Ground state of 3 logarithmic charges on the interval (−1, 1) beside 3 fixed charges

3 classical unit charges move on the interval (−1, 1), with the pair energy −ln|x − x′|. Each also has the energy U(x) = −2 ln|x + 1| − (3/2) ln|x| − 3 ln|x − 1|, from a charge 2 fixed at −1, a charge 3/2 fixed at 0 and a charge 3 fixed at 1. Find the lowest energy E₀, and how many charges lie on each side of 0.

Bounds, including the cost of any other n, are rounded outwards (lower ones down, upper ones up). Gaps come from the printed bounds.

With the order fixed, and the number n of charges left of 0, every term is convex, so the energy lies above its tangent plane and a stationary point is that sector's minimum. Following Stieltjes, let y = Π(x − x_i). The force on x_i from the other mobile charges is y″/(2y′), and must equal U′ = −2/(x + 1) − (3/2)/x − 3/(x − 1). So (x³ − x)y″ + (13x² + 2x − 3)y′ vanishes at all 3 zeros of y, and is a multiple of y. The leading power fixes the factor as 45x + λ, with λ still free.

Moving 45xy to the left leaves a tridiagonal eigenvalue problem for λ:
1 ↦ −45x
x ↦ −32x² + 2x − 3
x² ↦ −17x³ + 4x² − 8x
x³ ↦ 6x³ − 15x²
The leading minors of λ minus this matrix, by the three-term recursion, are
λ
λ² − 2λ − 135
λ³ − 6λ² − 383λ + 540
λ⁴ − 12λ³ − 602λ² + 3348λ + 31185

The last has 4 real roots. Each gives a y with a different n, as isolating its zeros in interval arithmetic shows, so every sector is covered. Σx and E use the unrounded zeros.
λ | Σx | zeros | n | E, at least
−20.958 | −1.586 | −0.789, −0.538, −0.259 | 3 | 8.1337
−5.19 | −0.658 | −0.741, −0.427, 0.51 | 2 | 6.136913
10.294 | 0.253 | −0.661, 0.302, 0.611 | 1 | 7.1983
27.854 | 1.286 | 0.184, 0.423, 0.679 | 0 | 11.4965
Each sector attains its E, so 6.136913 ≤ E₀ ≤ 6.136914, with n = 2. Any other n costs at least 1.0 more. For n = 2, y ≈ x³ + 0.6582x² − 0.2797x − 0.1617.

Cluster bounds, for comparison. Averaging over all subsets of m charges, E is 6/(m(m − 1)) times the mean energy of a subset in the weaker field tU, with t = (m − 1)/2. The same equation gives a subset's minimum. The last column is the gap per pair, relative to the unit coupling.
m | t | best positions | minimum | factor | lower bound | gap
2 | 1/2 | −0.656, 0.503 | 1.63580 | 3 | 4.907 | 41%